Energy bounds for the spin-½ XXZ chain with bonds from the substitution A → AB, B → AABA

An infinite chain has spins Sₙ of length ½ (ħ = 1). A bond of type A adds 0.5 (SˣₙSˣₙ₊₁ + SʸₙSʸₙ₊₁) + SᶻₙSᶻₙ₊₁ to H, and one of type B adds SˣₙSˣₙ₊₁ + SʸₙSʸₙ₊₁ + 2 SᶻₙSᶻₙ₊₁. The letters are those of the infinite word that A → AB, B → AABA generates. Bound the ground-state energy per site, e.

Bounds are rounded outwards (lower ones down, upper ones up). Gaps come from the printed bounds.

The word begins ABAABAABABAABAABABAABAAB. The letter counts transform by [[1, 3], [1, 1]], with leading eigenvalue 1 + √3, so A and B have frequencies (3 − √3)/2 and (−1 + √3)/2. Counting longer words in the substituted ones gives theirs likewise. Share each term equally among the windows of three spins that hold it. H is the sum of the windows' operators, so e is at least the mean of their lowest levels.

bonds | frequency | operator | lowest level
AA | 2 − √3 | 0.25 (Sˣ₁Sˣ₂ + Sʸ₁Sʸ₂) + 0.5 Sᶻ₁Sᶻ₂ + 0.25 (Sˣ₂Sˣ₃ + Sʸ₂Sʸ₃) + 0.5 Sᶻ₂Sᶻ₃ | −(1 + √3)/8 ≈ −0.3415
AB | (−1 + √3)/2 | 0.25 (Sˣ₁Sˣ₂ + Sʸ₁Sʸ₂) + 0.5 Sᶻ₁Sᶻ₂ + 0.5 (Sˣ₂Sˣ₃ + Sʸ₂Sʸ₃) + Sᶻ₂Sᶻ₃ | −(3 + √33)/16 ≈ −0.5465
BA | (−1 + √3)/2 | 0.5 (Sˣ₁Sˣ₂ + Sʸ₁Sʸ₂) + Sᶻ₁Sᶻ₂ + 0.25 (Sˣ₂Sˣ₃ + Sʸ₂Sʸ₃) + 0.5 Sᶻ₂Sᶻ₃ | −(3 + √33)/16 ≈ −0.5465

So e ≥ −0.4916.

On four spins equal shares give −0.5123. Shares may depend on the word, if they still add up along the chain. These optimized and rounded ones do better:

bonds | frequency | operator | lowest level
AAB | 2 − √3 | 0.5 (Sˣ₂Sˣ₃ + Sʸ₂Sʸ₃) + Sᶻ₂Sᶻ₃ + 0.5 (Sˣ₃Sˣ₄ + Sʸ₃Sʸ₄) + Sᶻ₃Sᶻ₄ | −(1 + √3)/4 ≈ −0.6830
ABA | (−1 + √3)/2 | 0 | 0
BAA | 2 − √3 | 0.5 (Sˣ₁Sˣ₂ + Sʸ₁Sʸ₂) + Sᶻ₁Sᶻ₂ + 0.5 (Sˣ₂Sˣ₃ + Sʸ₂Sʸ₃) + Sᶻ₂Sᶻ₃ | −(1 + √3)/4 ≈ −0.6830
BAB | (−5 + 3√3)/2 | 0.5 (Sˣ₁Sˣ₂ + Sʸ₁Sʸ₂) + Sᶻ₁Sᶻ₂ + 0.5 (Sˣ₂Sˣ₃ + Sʸ₂Sʸ₃) + Sᶻ₂Sᶻ₃ + 0.5 (Sˣ₃Sˣ₄ + Sʸ₃Sʸ₄) + Sᶻ₃Sᶻ₄ | −(3 + √33)/8 ≈ −1.0931

So e ≥ −0.4733.

On five spins equal shares give −0.4759. These optimized and rounded ones do better:

bonds | frequency | operator | lowest level
AABA | 2 − √3 | 0.05 (Sˣ₁Sˣ₂ + Sʸ₁Sʸ₂) + 0.05 Sᶻ₁Sᶻ₂ + 0.15 (Sˣ₂Sˣ₃ + Sʸ₂Sʸ₃) + 0.3 Sᶻ₂Sᶻ₃ + 0.3 (Sˣ₃Sˣ₄ + Sʸ₃Sʸ₄) + 0.65 Sᶻ₃Sᶻ₄ + 0.1 (Sˣ₄Sˣ₅ + Sʸ₄Sʸ₅) + 0.2 Sᶻ₄Sᶻ₅ | −0.3993
ABAA | 2 − √3 | 0.1 (Sˣ₁Sˣ₂ + Sʸ₁Sʸ₂) + 0.2 Sᶻ₁Sᶻ₂ + 0.3 (Sˣ₂Sˣ₃ + Sʸ₂Sʸ₃) + 0.65 Sᶻ₂Sᶻ₃ + 0.15 (Sˣ₃Sˣ₄ + Sʸ₃Sʸ₄) + 0.3 Sᶻ₃Sᶻ₄ + 0.05 (Sˣ₄Sˣ₅ + Sʸ₄Sʸ₅) + 0.05 Sᶻ₄Sᶻ₅ | −0.3993
ABAB | (−5 + 3√3)/2 | 0.1 (Sˣ₁Sˣ₂ + Sʸ₁Sʸ₂) + 0.2 Sᶻ₁Sᶻ₂ + 0.4 (Sˣ₂Sˣ₃ + Sʸ₂Sʸ₃) + 0.9 Sᶻ₂Sᶻ₃ + 0.15 (Sˣ₃Sˣ₄ + Sʸ₃Sʸ₄) + 0.3 Sᶻ₃Sᶻ₄ + 0.1 (Sˣ₄Sˣ₅ + Sʸ₄Sʸ₅) + 0.1 Sᶻ₄Sᶻ₅ | −0.5286
BAAB | 2 − √3 | 0.2 (Sˣ₁Sˣ₂ + Sʸ₁Sʸ₂) + 0.35 Sᶻ₁Sᶻ₂ + 0.2 (Sˣ₂Sˣ₃ + Sʸ₂Sʸ₃) + 0.45 Sᶻ₂Sᶻ₃ + 0.2 (Sˣ₃Sˣ₄ + Sʸ₃Sʸ₄) + 0.45 Sᶻ₃Sᶻ₄ + 0.2 (Sˣ₄Sˣ₅ + Sʸ₄Sʸ₅) + 0.35 Sᶻ₄Sᶻ₅ | −0.5240
BABA | (−5 + 3√3)/2 | 0.1 (Sˣ₁Sˣ₂ + Sʸ₁Sʸ₂) + 0.1 Sᶻ₁Sᶻ₂ + 0.15 (Sˣ₂Sˣ₃ + Sʸ₂Sʸ₃) + 0.3 Sᶻ₂Sᶻ₃ + 0.4 (Sˣ₃Sˣ₄ + Sʸ₃Sʸ₄) + 0.9 Sᶻ₃Sᶻ₄ + 0.1 (Sˣ₄Sˣ₅ + Sʸ₄Sʸ₅) + 0.2 Sᶻ₄Sᶻ₅ | −0.5286

So e ≥ −0.4581.

From above, cut the chain into blocks in symmetrized ground states, so that cut bonds average to zero. For example, open blocks have ground energies −0.500 for A, −1.000 for B, −1.561 for AAB, −1.366 for ABA and −2.045 for BAB. Optimized cuts give e ≤ −0.365 for blocks of up to 2 spins, −0.419 for 4, −0.427 for 6, −0.432 for 8, −0.433 for 10, −0.435 for 12 and −0.436 for 14. With up to six, the main blocks are BAABA (51% of the spins), ABAAB (29%) and BAB (20%). After 7 substitutions A and B become blocks of 896 and 1552 spins that tile the chain with the frequencies of A and B. On them, matrix-product states of bond dimension 16 have energies of at most −396.13 and −686.97, so the mean energy over the mean length gives e ≤ −0.4423.

In the optimized lower bounds below, each window may pass to the next any operator on their common spins, which can beat the shares printed above. A gap is the distance to −0.4423, as a fraction of |e| ≈ 0.4423.

spins | words | equal shares | gap | optimized | gap | time
3 | 3 | −0.4916 | 11% | −0.4916 | 11% | 0.1 s
4 | 4 | −0.5123 | 16% | −0.4733 | 7.0% | 0.3 s
5 | 5 | −0.4759 | 7.6% | −0.458 | 3.5% | 0.4 s
6 | 6 | −0.482 | 9.0% | −0.454 | 2.6% | 1 s
7 | 7 | −0.467 | 5.6% | −0.4487 | 1.4% | 6 s

Hence −0.4487 ≤ e ≤ −0.4423. The lower bound comes from the optimized windows of seven spins in this table, by a separate certificate that is not printed.